Ising model on the checkerboard lattice, with J₁, J₂, J₂′, J₃, J₅ and h

The infinite checkerboard lattice consists of the integer points (x, y) with x + y odd, with metric R² = x² + y². Only symmetries that also keep the grid of points with x and y both even count. Each site has a spin σ = ±1, and H = Σ J σᵢσⱼ − Σ h σᵢ, counting each pair once, with couplings labelled by symmetry class.

class | R² | example | pairs per site
1 | 2 | (1,0) to (0,1) | 2
2 | 4 | (−1,0) to (1,0) | 1
2′ | 4 | (0,1) to (2,1) | 1
3 | 8 | (−1,0) to (1,2) | 2
5 | 16 | (−3,0) to (1,0) | 1

Bound the ground-state energy per site, E₀, for (J₁, J₂, J₂′, J₃, J₅, h) = (4, −3, 1, −1, 3, 13), (3, −1, 2, 2, −1, 9), (4, 1, 2, 1, 1, 4), (12, 3, 3, 1, 2, 32) and (10, 4, −4, −2, 5, 33).

With spatial averages M = ⟨σ⟩ and C = ⟨σᵢσⱼ⟩, the energy per site is E = 2J₁C₁ + J₂C₂ + J₂′C₂′ + 2J₃C₃ + J₅C₅ − hM. An inequality that holds in every state of a small cluster can be averaged over all the cluster's symmetry images. That makes it a linear constraint on these moments in any configuration, periodic or not. Below, a, b, c, … are the values on a cluster's sites, in order, and brackets give the classes of their pairs. Each step adds a constraint that the last optimum violates, and minimizes E again. The steps were picked from a wider search, with the final certificate known.

For (4, −3, 1, −1, 3, 13), E = −13M + 8C₁ − 3C₂ + C₂′ − 2C₃ + 3C₅. Term by term, E ≥ −30 at the moments (M, C₁, C₂, C₂′, C₃, C₅) = (1, −1, 1, −1, 1, −1).
On the pair a (1,0), b (0,1) [in class 1], L₁ = ⟨(1−a)(1−b)⟩ = 1 − 2M + C₁ ≥ 0. It was −2 at the last optimum; now linear programming gives E ≥ −17 at (0, −1, 1, −1, 1, −1).
On the straight row a (−1,0), b (1,0), c (3,0) [ab, bc in class 2; ac in 5], ⟨(a−b+c)²⟩ = 3 − 4C₂ + 2C₅ ≥ 1, as the sum is odd, so L₂ = 1 − 2C₂ + C₅ ≥ 0. It was −2; now E ≥ −14 at (0, −1, 0, −1, 1, −1).
On (−1,0), (3,0), (1,2) [ac, bc in 3; ab in 5], (a+b−c)² ≥ 1 gives L₃ = 1 − 2C₃ + C₅ ≥ 0. It was −2; now E ≥ −12 at (0, −1, 0, −1, 0, −1).
On (1,0), (0,1), (2,1) [ab, ac in 1; bc in 2′], (a+b+c)² ≥ 1 gives L₄ = 1 + 2C₁ + C₂′ ≥ 0. It was −2; now E ≥ −21/2 at (1/2, 0, 0, −1, 0, −1).
On (−3,0), (1,0) [in class 5], L₅ = ⟨(1−a)(1−b)⟩ = 1 − 2M + C₅ ≥ 0. It was −1; now E ≥ −10 at (1/2, 0, 1/2, −1, 1/2, 0).
On the square a (1,0), b (0,1), c (2,1), d (1,2) [ab, ac, bd, cd in 1; ad, bc in 2′], ⟨(a+b+c+d−1)²⟩ = 5 − 8M + 8C₁ + 4C₂′ ≥ 1, so L₆ = 1 − 2M + 2C₁ + C₂′ ≥ 0. It was −1, but (0, −1, 0, 1, 0, −1) still reaches −10.
On the square a (0,−1), b (−1,0), c (1,0), d (0,1) [ab, ac, bd, cd in 1; ad, bc in 2], ⟨(a+b+c+d−1)²⟩ = 5 − 8M + 8C₁ + 4C₂ ≥ 1, so L₇ = 1 − 2M + 2C₁ + C₂ ≥ 0. It was −1; now E ≥ −28/3 at (1/3, −1/3, 1/3, 1/3, 1/3, −1/3).
The certificate is E + 28/3 = (14/3)L₁ + (11/6)L₂ + L₃ + (1/6)L₅ + L₆ + (2/3)L₇, in which no term is negative. From above, a search of periodic cells suggests σ = −1 only where 5x + y ≡ 1, 3 mod 12 (12-site cell). Per cell 16 of 24, 4 of 12, 4 of 12, 8 of 24 and 8 of 12 pairs are antiparallel, which matches the optimum, so E₀ = −28/3.
Relative to the ordering energy (a uniformly random configuration’s energy minus this one’s), 28/3, the gap went 221%, 82%, 50%, 29%, 13%, 7.1%, 7.1%, 0, and dropping one constraint reopens it to 50% (L₁), 39% (L₂), 14% (L₃), 1.8% (L₅), 7.1% (L₆) or 7.1% (L₇). For general couplings the multipliers are (2h − 2J₁ − 2J₂ − 2J₂′ − 4J₃ − 4J₅)/3 on L₁, (4J₁ − 2J₂ − 2J₂′ + 2J₃ + 2J₅ − h)/6 on L₂, −J₃ on L₃, (2J₂ + 2J₂′ + 4J₃ + 4J₅ + h − 4J₁)/6 on L₅, J₂′ on L₆ and (4J₁ + J₂ − 2J₂′ + 2J₃ + 2J₅ − h)/3 on L₇. Varying h alone, the proof holds for 12 ≤ h ≤ 15. Below 12 the structure is beaten by σ = −1 only where x ≡ 0 mod 2 (2-site cell), with moments (0, −1, 1, 1, 1, 1).

For (3, −1, 2, 2, −1, 9), E = −9M + 6C₁ − C₂ + 2C₂′ + 4C₃ − C₅. With L₁ to L₇, E ≥ −11 at (1, 1, 1, −1, −1, 1).
On (−1,0), (1,2) [in class 3], L₈ = ⟨(1−a)(1−b)⟩ = 1 − 2M + C₃ ≥ 0. It was −2; now E ≥ −10 at (0, −1, 1, 1, −1, 1).
On (0,−1), (1,0), (2,1) [ab, bc in 1; ac in 3], (a+b+c)² ≥ 1 gives L₉ = 1 + 2C₁ + C₃ ≥ 0. It was −2; now E ≥ −8 at (0, 0, 1, −1, −1, 1).
The certificate is E + 8 = 2L₆ + (5/2)L₈ + L₉ + (1 − C₂) + (1/2)(1 + C₃) + (1 − C₅). Take σ = −1 only at (1,0), (3,0), (0,1), (0,3), with periods (4,0), (0,4) (8-site 2×2 cell). Per cell 8 of 16, 0 of 8, 8 of 8, 16 of 16 and 0 of 8 pairs are antiparallel, which matches the optimum, so E₀ = −8.
Relative to the ordering energy, 8, the gap went 38%, 25%, 0, and dropping one constraint reopens it to 13% (L₆), 38% (L₈) or 25% (L₉). As C₂′ = −1 + L₆ − L₈ − L₉ + 2(1 + C₃), and C₂′ ≥ −1 always, any configuration within ε of E₀ has −1 ≤ C₂′ ≤ −1 + 4ε.

For (4, 1, 2, 1, 1, 4), E = −4M + 8C₁ + C₂ + 2C₂′ + 2C₃ + C₅. With L₁ to L₉, E ≥ −6 at (0, 0, −1, −1, −1, −1).
On the sites of L₂, (a+b+c)² ≥ 1 gives L₁₀ = 1 + 2C₂ + C₅ ≥ 0. It was −2; now E ≥ −5 at (0, −1/2, 0, 0, 0, −1).
The certificate is E + 5 = 2L₆ + 2L₉ + (1/2)L₁₀ + (1/2)(1 + C₅). Take σ = −1 only where 3x + y ≡ 1, 3 mod 8 (8-site cell). Per cell 12 of 16, 4 of 8, 4 of 8, 8 of 16 and 8 of 8 pairs are antiparallel, which matches the optimum, so E₀ = −5.
Relative to the ordering energy, 5, the gap went 20%, 0, and dropping one constraint reopens it to 12% (L₆), 40% (L₉) or 20% (L₁₀). The simpler choice of σ = −1 only where y ≡ 0 mod 3 (6-site cell) has moments (1/3, −1/3, 1/3, 1/3, −1/3, 1/3), so the certificate's nonzero terms are L₁₀ = 2 and 1 + C₅ = 4/3, and it lies (1/2)·2 + (1/2)·(4/3) = 5/3 above the lower bound.

For (12, 3, 3, 1, 2, 32), E = −32M + 24C₁ + 3C₂ + 3C₂′ + 2C₃ + 2C₅. With L₁ to L₁₀, E ≥ −18 at (1/3, −1/3, 1/3, 1/3, −1/3, −1/3).
On a (0,−1), b (−1,0), c (1,0), d (3,0), e (0,1), f (2,1), g (1,2), add these lines, whose means follow the arrows:
  −2(a + c) − 4(d + f) − 6(b + e + g) → −30M
  3(be + df + eg + fg) + 2(ab + ac + ce) → 18C₁
  2ae − 2cd → 0, in class 2
  ef → C₂′
  3(bg + dg) − 2af → 4C₃
  3bd → 3C₅
  bf + de − 2ad → 0, in a further class 4, with R² = 10
Over 2⁷ states the least sum is −16, so L₁₁ = 16 − 30M + 18C₁ + C₂′ + 4C₃ + 3C₅ ≥ 0. It was −2; now E ≥ −17 at (1/3, −1/3, 1/3, 1/3, 1/6, −1/3).
The certificate is E + 17 = 2L₁ + (1/2)L₂ + (5/2)L₆ + 4L₇ + (1/2)L₁₁. Take σ = −1 only where y ≡ 0, 3, 5 mod 8 (8-site cell). Per cell 12 of 16, 2 of 8, 2 of 8, 8 of 16 and 4 of 8 pairs are antiparallel, and the moments are (1/4, −1/2, 1/2, 1/2, 0, 0), so E₀ = −17.
Relative to the ordering energy, 17, the gap went 5.9%, 0, and dropping one constraint reopens it to 5.9% (L₁), 2.0% (L₂), 12% (L₆), 20% (L₇) or 5.9% (L₁₁). The simpler choice of σ = −1 only where y ≡ 0 mod 3 (6-site cell) has moments (1/3, −1/3, 1/3, 1/3, −1/3, 1/3), so the certificate's nonzero term is L₂ = 2/3, and it lies (1/2)·(2/3) = 1/3 above the lower bound.

For (10, 4, −4, −2, 5, 33), E = −33M + 20C₁ + 4C₂ − 4C₂′ − 4C₃ + 5C₅. With L₁ to L₁₁, E ≥ −70/3 at (1/3, −1/3, 1/3, 1, 1/3, −1/3).
On a (0,−1), b (−1,0), c (1,0), d (3,0), e (0,1), f (2,1), add:
  −2(a + b + c + d + f) → −10M
  2df + ab + ac + be + cf → 6C₁
  bc + cd → 2C₂
  −2ef → −2C₂′
  af → C₃
  bd → C₅
  ad − de → 0, in class 4
Over 2⁶ states the least sum is −6, so L₁₂ = 6 − 10M + 6C₁ + 2C₂ − 2C₂′ + C₃ + C₅ ≥ 0. It was −2/3; now E ≥ −89/4 at (1/4, −1/2, 1/2, 1, 1/2, 0).
On a (0,−1), b (2,−1), c (−1,0), d (1,0), e (3,0), f (0,1), g (2,1), k (1,2), add:
  2k − 2(f + g) − 3(a + b) − 4(c + d + e) → −20M
  3(ac + be) + 2(ad + bd) + cf + df + dg + eg → 14C₁
  2(cd + de) → 4C₂
  −2dk → −2C₂′
  ag + bf − 2(ck + ek) → −2C₃
  2ce → 2C₅
  ae + bc + cg + ef − 2(ak + bk) → 0, in class 4
Over 2⁸ states the least sum is −12, so L₁₃ = 6 − 10M + 7C₁ + 2C₂ − C₂′ − C₃ + C₅ ≥ 0. It was −1/2; now E ≥ −152/7 at (3/7, −1/7, 3/7, 1, 3/7, −1/7).
On a (0,−1), b (2,−1), c (−1,0), d (1,0), e (3,0), f (0,1), g (2,1), k (−1,2), l (1,2), m (0,3), add:
  −(b + d + f + k) − 2(a + c + e + m) → −12M
  ac + ad + bd + be + cf + fk + gl + km → 8C₁
  −(dl + fg) → −2C₂′
  −(ag + cl + el + gm) → −4C₃
  2(am + ce) → 4C₅
  ae + ak + bc + cm − (al + bl + cg + gk) → 0, in class 4
  em − bk → 0, in a further class 6, with R² = 18
Over 2¹⁰ states the least sum is −10, so L₁₄ = 5 − 6M + 4C₁ − C₂′ − 2C₃ + 2C₅ ≥ 0. It was −2/7; now E ≥ −43/2 at (1/2, 0, 1/4, 1, 1/2, 0).
On (−1,0), (1,0), (1,2) [ab in 2; bc in 2′; ac in 3], (a+b−c)² ≥ 1 gives L₁₅ = 1 + C₂ − C₂′ − C₃ ≥ 0. It was −1/4; now E ≥ −427/20 at (9/20, −1/10, 3/10, 9/10, 2/5, −1/10).
On a (0,−1), b (2,−1), c (−1,0), d (1,0), e (3,0), f (0,1), g (2,1), add:
  −2(a + b + f + g) − 4(c + d + e) → −20M
  2(ac + be + cf + eg) + ad + bd + df + dg → 12C₁
  3(af + bg) + 2(cd + de) → 10C₂
  −2(ab + fg) → −4C₂′
  −2(ag + bf) → −4C₃
  2ce → 2C₅
Over 2⁷ states the least sum is −12, so L₁₆ = 6 − 10M + 6C₁ + 5C₂ − 2C₂′ − 2C₃ + C₅ ≥ 0. It was −3/10; now E ≥ −85/4 at (5/12, −1/6, 1/3, 5/6, 1/3, −1/6).
The certificate is E + 85/4 = (31/8)L₁ + (1/4)L₅ + (13/24)L₁₂ + (5/8)L₁₃ + (13/8)L₁₄ + (1/3)L₁₆. Take σ = −1 only where 4x + 3y ≡ 0, 3, 5, 11, 13, 19, 21 mod 24 (24-site cell). Per cell 28 of 48, 8 of 24, 2 of 24, 16 of 48 and 14 of 24 pairs are antiparallel, which matches the optimum, so E₀ = −85/4.
Relative to the ordering energy, 85/4, the gap went 9.8%, 4.7%, 2.2%, 1.2%, 0.47%, 0, and dropping one constraint reopens it to 7.8% (L₁), 0.61% (L₅), 0.80% (L₁₂), 0.53% (L₁₃), 2.2% (L₁₄) or 0.47% (L₁₆). As C₃ = 1/3 − L₁ + (1/3)L₅ + (2/9)L₁₂ + (1/3)L₁₃ − (1/3)L₁₄ − (2/9)L₁₆, any configuration within ε of E₀ has 1/3 − (2/3)ε ≤ C₃ ≤ 1/3 + (4/3)ε.

The searches whose results were kept took 1 s.